Magnetization steps of spins 1/2 on a polyhedron of 11 triangles and 3 pentagons

All 12 sites have spin s = 1/2. H = Σ J Sᵢ·Sⱼ over 24 bonds:
J = 1 on the path 1–2–…–12, 1–3, 1–9, 2–6, 4–10, 4–11, 5–7, 5–11, 6–8, 7–11, 7–12, 8–12, 9–12, 10–12
Bound the lowest energy E(S) of each total spin. With M the total Sᶻ, which M are provably the ground state's in H − hM?

Bounds on E(S) are rounded outwards (lower ones down, upper ones up), and the largest ε is rounded up. Gaps, steps and percentages come from the printed numbers.

The polarized state has E(6) = 24×0.25 = 6. A magnon Σ uᵢS⁻ᵢ lowers this by ε if εuᵢ = Σⱼ J sⱼ(uᵢ − uⱼ). Here Σⱼ J sⱼ is 1.5 on {1,2,3}, 2 on {4,5,6,8,9,10} and 2.5 on {7,11,12}, which leads to ε(ε³ − 6ε² + (41/4)ε − 4)(ε⁴ − 9ε³ + 29ε² − (157/4)ε + 297/16)² = 0. The largest ε is the top root of ε⁴ − 9ε³ + 29ε² − (157/4)ε + 297/16, just under 3.2965 (2-fold). Magnons are bosons whose hard cores and SᶻSᶻ repulsion (J > 0) only raise the energy, so E(6 − k) ≥ 6 − 3.2965k, and ε is the saturation field.

For S = 3, split H − 2.7M into solvable pieces, whose minima add up to a lower bound. S(A) sums the spins on the sites A, and a ⊗ b → c gives the sizes of two spins and of their sum. M′ is a piece's own M:
  0.6 S₁·S₉ − 0.6M′ is least at 1/2 ⊗ 1/2 → 0: 0.6×(−0.75) − 0.6×0 = −0.45; likewise S₂·S₆ and S₃·S₄
  0.2 S₄·S(3,5) − 0.3M′ is least at 1/2 ⊗ 1 → 1/2: 0.2×(−1) − 0.3×(1/2) = −0.35; likewise S₄·S(3,10), S₆·S(2,5), S₆·S(2,8), S₉·S(1,8) and S₉·S(1,10)
  0.5 S(1,2,3)² − 1.5M′ is least at spin 1/2: 0.5×0.75 − 1.5×(1/2) = −0.375
  0.25 S(4,5,11)² − 0.6M′ is least at spin 1/2: 0.25×0.75 − 0.6×(1/2) = −0.1125; likewise S(4,10,11)², S(5,6,7)², S(6,7,8)², S(8,9,12)² and S(9,10,12)²
  0.1 S(5,7,11)² − 0.3M′ is least at spin 1/2: 0.1×0.75 − 0.3×(1/2) = −0.075; likewise S(7,8,12)² and S(10,11,12)²
  0.4 S(7,11,12)² − 0.6M′ is least at spin 1/2: 0.4×0.75 − 0.6×(1/2) = 0
  0.3 S(4,11)·S(5,10) − 0.3M′ is least at 1 ⊗ 1 → 0: 0.3×(−2) − 0.3×0 = −0.6; likewise S(5,8)·S(6,7) and S(8,10)·S(9,12)
Bonds in several pieces get their full J: 0.6 + 2×0.2 = 1 on 1–9; 0.5 + 0.3 + 0.2 = 1 on 4–5, 5–7; 2×0.5 = 1 on 4–11; 0.8 + 0.2 = 1 on 7–11 (and bonds equivalent by symmetry). The pieces' fields total 1.5 + 0.6 + 2×0.3 = 2.7 on 1, 2, 3; 3×0.6 + 3×0.3 = 2.7 on 4, 6, 7, 9, 11, 12; 2×0.6 + 5×0.3 = 2.7 on 5, 8, 10. Subtract the squares' s(s+1) terms, 6.075. The sum is −3×0.45 − 6×0.35 − 0.375 − 6×0.1125 − 3×0.075 − 3×0.6 − 6.075 = −12.6, so at M = S, E(S) ≥ −12.6 + 2.7S.

A moment bound minimizes ⟨H⟩ requiring only ⟨O†O⟩ ≥ 0 for spin polynomials O of a given degree (at degree 3, scalars and vectors on connected sites), and that S² acts as S(S+1) in the moments used. From degree 2 it also uses two facts about a sector's lowest state: ⟨[H, Sᵢ·Sⱼ×Sₖ]⟩ = 0, and ⟨[O, [H, O]]⟩ ≥ 0 for O = Σ c Sᵢ·Sⱼ. At S = 3 the sizes are 16 (<0.1 s), 286 (0.4 s) and 1410 (3 s) moments. Certified bounds on E(S), with the pieces retuned for each S:
S | multiplets | magnons ≥ | pieces ≥ | degree 1 ≥ | degree 2 ≥ | degree 3 ≥ | trial ≤
5 | 11 | 2.703 | 2.289 | −2.037 | 2.596 | 2.703 | 2.704
4 | 54 | −0.593 | −1.125 | −4.546 | −0.311 | −0.146 | −0.095
3 | 154 | −3.890 | −4.500 | −6.552 | −2.735 | −2.600 | −2.515
2 | 275 | −7.186 | −7.032 | −8.049 | −4.486 | −4.364 | −4.195
1 | 297 | −10.483 | −7.500 | −8.984 | −5.553 | −5.407 | −5.237
0 | 132 | −13.779 | −7.500 | −9.261 | −5.918 | −5.730 | −5.670

Relative to the spectrum's width, about 6 + 5.67 = 11.67, the worst gaps to the trial energies are 69% for magnons (at S = 0), 24% for pieces (at S = 2), 41% for degree 1 (at S = 5), 2.7% for degree 2 (at S = 1) and 1.5% for degree 3 (at S = 1).

M = S is lowest wherever its trial energy − hS is below the lower bound − hS′ of every other spin S′. That proves these steps below saturation:
  M = 0 between h = 0 and −5.407 + 5.67 = 0.263
  M = 1 between h = −5.237 + 5.73 = 0.493 and −4.364 + 5.237 = 0.873
  M = 2 between h = −4.195 + 5.407 = 1.212 and −2.6 + 4.195 = 1.595
  M = 3 between h = −2.515 + 4.364 = 1.849 and −0.146 + 2.515 = 2.369
  M = 4 between h = −0.095 + 2.6 = 2.505 and 2.703 + 0.095 = 2.798
  M = 5 between h = 2.704 + 0.146 = 2.85 and 6 − 2.704 = 3.296
The widest of these, at 1/2 of the full M, spans 16% of the saturation field.